Four estimates tested against bounds for hard-core bosons on a graph of five sites and five bonds

The bonds ⟨ij⟩ are 1–2, 2–3, 2–4, 3–4, 4–5. N bosons, at most one to a site, have H = Σ [V nᵢnⱼ − t(bᵢ†bⱼ + bⱼ†bᵢ)]. On which side of the lowest eigenvalue E₀ do the usual estimates from three moments of a state φ fall?
  (a) N = 3; t = 1; V = 4; φ is spread over all configurations
  (b) N = 3; t = 1; V = 2; φ is spread over all configurations
  (c) N = 3; t = 1; V = 6; φ is spread over all configurations

Bounds are rounded outwards (lower ones down, upper ones up), while estimates and Ritz values are rounded to the nearest. Percentages come from the rounded numbers as printed.

(a) No off-diagonal element is positive, so by Perron–Frobenius some ground state is nonnegative and has every symmetry. Up to the site permutation (1 5)(2 4), the amplitudes (with their weights) are ψ₁ on 11100 (2), ψ₂ on 11010 (2), ψ₃ on 11001 (2), ψ₄ on 10110 (2), ψ₅ on 10101 (1), ψ₆ on 01110 (1). The weight w counts the configurations that share an amplitude. H is symmetric for the squared norm Σ wψ², and ⟨H⟩ = Σ wψ(Hψ)/Σ wψ². On the amplitudes, H acts as
  (Hψ)₁ = 8ψ₁ − ψ₂ − ψ₄
  (Hψ)₂ = −ψ₁ + 8ψ₂ − ψ₃ − ψ₄
  (Hψ)₃ = −ψ₂ + 3ψ₃ − ψ₅
  (Hψ)₄ = −ψ₁ − ψ₂ + 4ψ₄ − ψ₅ − ψ₆
  (Hψ)₅ = −2ψ₃ − 2ψ₄
  (Hψ)₆ = −2ψ₄ + 12ψ₆

φ = (1, 1, 1, 1, 1, 1) has Hφ = (6, 5, 1, 0, −4, 10) and H²φ = (43, 33, 2, −17, −2, 120). Its means of H, H² and H³ are 30/10, 240/10, 2058/10, so its energy is η = 3, with variance σ² = 15 and third central moment κ = 219/5. In the span of φ and Hφ, the Ritz values are η + y ± √(y² + σ²) with y = κ/(2σ²), here 223/50 ± √(5329/2500 + 15) ≈ 0.321, 8.599, and φ's squared overlap with the lower state is p = [1 + y/√(y² + σ²)]/2 ≈ 0.676.

For any positive ψ, the lowest level is a weighted average of the entry-by-entry ratios Hψ/ψ, as the overlap of ψ with that nonnegative ground state shows. So the least ratio is a lower bound (Barta), while ⟨H⟩ is an upper bound. ψ = (1, 2, 7, 6, 26, 1) gives Hψ = (0, 2, −7, −6, −26, 0), with ratios 0, 1, −1, −1, −1, 0. The least gives E₀ ≥ −1, and ⟨H⟩ = (8 − 98 − 72 − 676)/(2 + 8 + 98 + 72 + 676 + 1) = −838/857 ≤ −0.9778.

Hence −1 ≤ E₀ ≤ −0.9778, a gap of 2.3% of the trial energy's depth below the best unsymmetrized configuration (at 0). Numerically (uncertified) E₀ ≈ −0.9828, so the lower bound has 77% of the slack.

Set against that enclosure, the estimates from φ (with the Ritz values and p unrounded) are
  Weinstein, η − σ: −0.873, above E₀
  Temple, η − σ²/(β − η) with the upper Ritz value for β: 0.321, above E₀
  Davidson, which multiplies the lower Ritz value's gain on η by 2 − p: −0.546, above E₀
  connected moments, η − σ⁴/κ: −2.137, below E₀
Temple's formula has returned the lower Ritz value, an upper bound: it needs a β that is at most the second level. Weinstein's interval η ± σ always holds some level, but here not the lowest.

(b) Now
  (Hψ)₁ = 4ψ₁ − ψ₂ − ψ₄
  (Hψ)₂ = −ψ₁ + 4ψ₂ − ψ₃ − ψ₄
  (Hψ)₃ = −ψ₂ + ψ₃ − ψ₅
  (Hψ)₄ = −ψ₁ − ψ₂ + 2ψ₄ − ψ₅ − ψ₆
  (Hψ)₅ = −2ψ₃ − 2ψ₄
  (Hψ)₆ = −2ψ₄ + 6ψ₆

φ = (1, 1, 1, 1, 1, 1) has Hφ = (2, 1, −1, −2, −4, 4) and H²φ = (9, 5, 2, −7, 6, 28). Its means of H, H² and H³ are 0/10, 52/10, 158/10, so η = 0, with σ² = 26/5 and κ = 79/5. The Ritz values are 79/52 ± √(6241/2704 + 26/5) ≈ −1.221, 4.259, and p ≈ 0.777.

ψ = (6, 9, 23, 20, 52, 6) gives Hψ = (−5, −13, −38, −33, −86, −4), with ratios of about −0.83, −1.44, −1.65, −1.65, −1.65, −0.67. The least gives E₀ ≥ −43/26 ≥ −1.6539, and ⟨H⟩ = (−60 − 234 − 1748 − 1320 − 4472 − 24)/(72 + 162 + 1058 + 800 + 2704 + 36) = −3929/2416 ≤ −1.6262.

Hence −1.6539 ≤ E₀ ≤ −1.6262, a gap of 1.7% of the trial energy's depth below the best unsymmetrized configuration (at 0). Numerically E₀ ≈ −1.6297, so the lower bound has 87% of the slack.

Set against that enclosure, the estimates from φ (with the Ritz values and p unrounded) are
  Weinstein: −2.280, below E₀
  Temple: −1.221, above E₀
  Davidson: −1.493, above E₀
  connected moments: −1.711, below E₀

(c) Now
  (Hψ)₁ = 12ψ₁ − ψ₂ − ψ₄
  (Hψ)₂ = −ψ₁ + 12ψ₂ − ψ₃ − ψ₄
  (Hψ)₃ = −ψ₂ + 5ψ₃ − ψ₅
  (Hψ)₄ = −ψ₁ − ψ₂ + 6ψ₄ − ψ₅ − ψ₆
  (Hψ)₅ = −2ψ₃ − 2ψ₄
  (Hψ)₆ = −2ψ₄ + 18ψ₆

φ = (1, 1, 1, 1, 1, 1) has Hφ = (10, 9, 3, 2, −4, 16) and H²φ = (109, 93, 10, −19, −10, 284). Its means of H, H² and H³ are 60/10, 660/10, 8422/10, so η = 6, with σ² = 30 and κ = 431/5. The Ritz values are 2231/300 ± √(185761/90000 + 30) ≈ 1.774, 13.099, and p ≈ 0.627.

ψ = (1, 2, 9, 8, 49, 1) gives Hψ = (2, 6, −6, −5, −34, 2), with ratios of about 2, 3, −0.67, −0.625, −0.69, 2. The least gives E₀ ≥ −34/49 ≥ −0.6939, and ⟨H⟩ = (4 + 24 − 108 − 80 − 1666 + 2)/(2 + 8 + 162 + 128 + 2401 + 1) = −912/1351 ≤ −0.6750.

Hence −0.6939 ≤ E₀ ≤ −0.6750, a gap of 2.8% of the trial energy's depth below the best unsymmetrized configuration (at 0). Numerically E₀ ≈ −0.6793, so the lower bound has 77% of the slack.

Set against that enclosure, the estimates from φ (with the Ritz values and p unrounded) are
  Weinstein: 0.523, above E₀
  Temple: 1.774, above E₀
  Davidson: 0.197, above E₀
  connected moments: −4.441, below E₀